A strict-correlation bound on the ground state of four electrons hopping on 8 sites in a row

A finite lattice model has four spin-½ electrons, at most two per site. The sites are at A 0, B 1, C 2, D 3, E 4, F 5, G 6, H 7. The gate-screened pair energy 100(1/r − 1/√(r² + 36)) is rounded to w = 84, 34, 18, 11, 7, 5, 3 at distances r = 1, 2, 3, 4, 5, 6, 7. A pair on one site has w = 130. An attraction −w to each of D, F and G (−130 on the site itself) gives the rounded site energies v = A −30, B −52, C −113, D −182, E −202, F −248, G −232, H −129. With n_i counting the particles on site i, the Hamiltonian is Ĥ = T + Σ v_i n_i + W, where W is the total repulsion and T hops with amplitude −t = −8 along the bonds AB, BC, CD, DE, EF, FG, GH. E₀ is its lowest eigenvalue.

Bounds are rounded outwards (lower ones down, upper ones up). Gaps come from the printed numbers.

The pair energies are
    A   B   C   D   E   F   G   H
A 130  84  34  18  11   7   5   3
B     130  84  34  18  11   7   5
C         130  84  34  18  11   7
D             130  84  34  18  11
E                 130  84  34  18
F                     130  84  34
G                         130  84
H                             130

Upper bounds. Without hopping, a best configuration (list of occupied sites) is CEFG, with repulsion 34 + 18 + 11 + 84 + 34 + 84 = 265 and site energy −795, so E₀ ≤ −530. A trial vector from diagonalizing 784 states of least |S_z| gives E₀ ≤ −560.66, with ⟨n⟩ = A 0.003, B 0.03, C 0.36, D 0.86, E 0.62, F 0.77, G 1.27, H 0.09. Gaps are relative to the 30.66 that hopping gains.

Lower bounds. For any potential u, Ĥ = (T + Σ (v_i + u_i) n_i) + (W − Σ u_i n_i). The first part describes free fermions, and is at least the sum of its lowest filled levels, which are rounded down here. The second is classical, and is at least its minimum over the 266 configurations.
1. Take u = 0. The filled levels sum to −2·252.50 − 2·229.58 = −964.16. The classical minimum is 103, at ACFH. So E₀ ≥ −861.16 (gap 980%).
2. Take u = −v, which leaves bare hopping. The filled levels sum to −2·15.04 − 2·12.26 = −54.60. The classical minimum is 265 − 795 = −530, at CEFG (tied with DEGG and DFFH). So E₀ ≥ −584.60 (gap 78%).
3. Take the mean field of the trial occupations, Σ_{j≠i} w_ij ⟨n_j⟩ + 65⟨n_i⟩, rounded and shifted: u = (0, 42, 99, 140, 186, 199, 147, 113). The filled levels sum to −2·87.60 − 2·49.99 = −275.18. The classical minimum is 195 − 597 = −402, at CEFH. So E₀ ≥ −677.18 (gap 380%).
4. Maximize over u, which is Kohn–Sham theory with the strictly correlated functional, and round: u = (0, 22, 81.3, 148.6, 166.3, 203.3, 189, 96.7). The filled levels sum to −2·55.34 − 2·46.50 = −203.68. The classical minimum is 166 − 540.9 = −374.9, at ADFG (tied with BDFG, CEFG, DEGG and DFFH). So E₀ ≥ −578.58 (gap 58%).

Before u is rounded, mixtures of the free ground states and of the classical minima share one density, A 0.04, B 0.15, C 0.39, D 0.61, E 0.61, F 0.97, G 1.03, H 0.19 (uncertified; rounding makes them total 3.99). The determinant of the filled levels is itself a trial state, with energy at most −525.3, which is worse than not hopping at all. The gap of 17.92 has two sources: the trial vector lies 9.74 above step 4's sum of levels and 8.18 above its classical minimum. Eight of the vector's likeliest configurations are
configuration | repulsion W | Σu | W − Σu above its minimum | probability
DEFG | 84 + 34 + 18 + 84 + 34 + 84 = 338 | 707.2 | 5.7 | 0.171
DEGG | 84 + 18 + 18 + 34 + 34 + 130 = 318 | 692.9 | 0 | 0.157
CEFG | 34 + 18 + 11 + 84 + 34 + 84 = 265 | 639.9 | 0 | 0.140
DDFG | 130 + 34 + 18 + 34 + 18 + 84 = 318 | 689.5 | 3.4 | 0.098
CDFG | 84 + 18 + 11 + 34 + 18 + 84 = 249 | 622.2 | 1.7 | 0.090
CEGG | 34 + 11 + 11 + 34 + 34 + 130 = 254 | 625.6 | 3.3 | 0.078
DFGG | 34 + 18 + 18 + 84 + 84 + 130 = 368 | 729.9 | 13 | 0.041
DFFG | 34 + 34 + 18 + 130 + 84 + 84 = 384 | 744.2 | 14.7 | 0.037

Changing the hopping, with u optimized anew and each gap relative to that hopping's gain:
t | E₀ ≥, with u = 0 | E₀ ≥, best u | E₀ ≤ | gap
2 | −857.3 | −541.89 | −534.65 | 156%
5 | −858.6 | −560.13 | −546.74 | 80%
8 | −861.2 | −578.58 | −560.66 | 58%
15 | −872.5 | −621.87 | −597.14 | 37%
50 | −1027.1 | −847.71 | −807.54 | 14%
200 | −1959.8 | −1852.14 | −1793.44 | 4.6%